Free energy of a mixed-spin Heisenberg cluster of seven sites

Quantum spins a, d of size 1 and b, c, e, f, g of size 1/2 have H = ΣJ S·S′ = a·b + a·c + a·f + c·d + d·f + d·g + 3 b·e. With ħ and Boltzmann's constant 1, bound F = −T ln Z at T = 2.

Bounds are rounded outwards (lower ones down, upper ones up), and the gaps between them come from the printed numbers.

There are 3² × 2⁵ = 288 states. With X = S(S + 1) = 2 and 3/4, the means mₙ of Hⁿ over them are m₁ = 0, m₂ = ΣJ²XX′/3 = (6×(3/4)×2 + 9×(3/4)²)/3 = 75/16 and, with no triangles, m₃ = −ΣJ³XX′/6 = −(6×(3/4)×2 + 27×(3/4)²)/6 = −129/32. Exact integer traces give the next ones as 45071/768, −35805/256, 14367757/12288, −113395009/24576.

Adding angular momenta, a·(b + c + f) ≥ −5/2, 3 b·e ≥ −9/4 and d·(c + f + g) ≥ −5/2, so H ≥ −29/4. Parallel spins give the ceiling 15/4.

Z/288 is the mean over the spectrum of φ(x) = exp(−(1/2)x), whose derivatives alternate in sign. A Gauss, Radau or Lobatto rule replaces the spectrum by a few weighted nodes with the same first K moments. It fixes none, one or both of those two ends as nodes, and the others are the roots of an orthogonal polynomial. By Hermite's remainder it overestimates Z if it has a node at −29/4, and otherwise underestimates it.
K = 2: Radau gives (75/916) φ(−29/4) + (841/916) φ(75/116) ≈ 3.072 + 0.665, so F ≥ −13.963.
   Radau gives (3/4) φ(−5/4) + (1/4) φ(15/4) ≈ 1.4012 + 0.0383, so F ≤ −12.054.
K = 3: Lobatto gives (105/2948) φ(−29/4) + 0.7810 φ(−11/20) + (347/1892) φ(15/4) ≈ 1.3365 + 1.0282 + 0.0281, so F ≥ −13.071.
   Gauss, from the roots of 400x² + 344x − 1875, gives 0.40260 φ(−2.6374) + 0.59740 φ(1.7774) ≈ 1.505 + 0.246, so F ≤ −12.446.
K = 4: Radau, from the roots of 149904x² − 56200x − 582987, gives 0.01554 φ(−29/4) + 0.51038 φ(−1.7935) + 0.4741 φ(2.168) ≈ 0.583 + 1.251 + 0.160, so F ≥ −12.707.
   Radau, from the roots of 15120x² + 44920x − 30979, gives 0.2276 φ(−3.548) + 0.65846 φ(0.5774) + 0.11396 φ(15/4) ≈ 1.342 + 0.493 + 0.017, so F ≤ −12.558.
K = 5: Lobatto, from the roots of x² + 1.7035x − 2.7460, gives 0.008073 φ(−29/4) + 0.3216 φ(−2.715) + 0.57778 φ(1.0114) + 0.09258 φ(15/4) ≈ 0.303 + 1.250 + 0.348 + 0.014, so F ≥ −12.626.
   Gauss, from the roots of x³ + 2.1204x² − 10.696x − 5.9082, gives 0.12559 φ(−4.292) + 0.56556 φ(−0.5128) + 0.30885 φ(2.684) ≈ 1.074 + 0.731 + 0.081, so F ≤ −12.594.
K = 6: Radau, from the roots of x³ + 0.42009x² − 10.059x + 0.70450, gives 0.0047574 φ(−29/4) + 0.20471 φ(−3.421) + 0.55306 φ(0.07028) + 0.23747 φ(2.930) ≈ 0.179 + 1.132 + 0.534 + 0.055, so F ≥ −12.610.
   Radau, from the roots of x³ + 4.9086x² − 2.4126x − 11.621, gives 0.06746 φ(−4.919) + 0.41213 φ(−1.5320) + 0.4476 φ(1.542) + 0.07277 φ(15/4) ≈ 0.789 + 0.887 + 0.207 + 0.011, so F ≤ −12.603.

Twenty traces took 0.04 s. Gaps are relative to −T ln 288 − F, which is 1.28 at the last row's midpoint.
K | F ≥ | F ≤ | gap
6 | −12.6093 | −12.6032 | 0.48%
7 | −12.60594 | −12.60495 | 0.077%
8 | −12.60543 | −12.60528 | 0.012%
9 | −12.605340 | −12.605321 | 0.0015%
10 | −12.6053292 | −12.6053269 | 0.00018%
11 | −12.60532785 | −12.60532761 | 1.9×10⁻⁵%
For the lower bound at K = 6, the bond-by-bond floor −33/4 gives −12.6114, and the floor −6.29 from a certified diagonalization gives −12.6073.

The susceptibility has χT = tr M²e^(−H/T)/Z, with M = ΣSᶻ. The same rules bound that trace, on the spectrum weighted by M², and it is divided by the opposite bound on Z. The mean of M² over all states is ΣX/3 = 31/12, that of M²H is (2/9)ΣJXX′ = 19/8, and higher powers of H give 7451/576, 967/48, 1265449/9216, 1107967/6144. With K = 12:
T | F ≥ | F ≤ | χT ≥ | χT ≤
8 | −45.607 | −45.606 | 2.293 | 2.294
4 | −23.274 | −23.273 | 2.022 | 2.023
2 | −12.606 | −12.605 | 1.554 | 1.555
1 | −8.141 | −8.140 | 0.942 | 0.943
1/2 | −6.792 | −6.781 | 0.46 | 0.49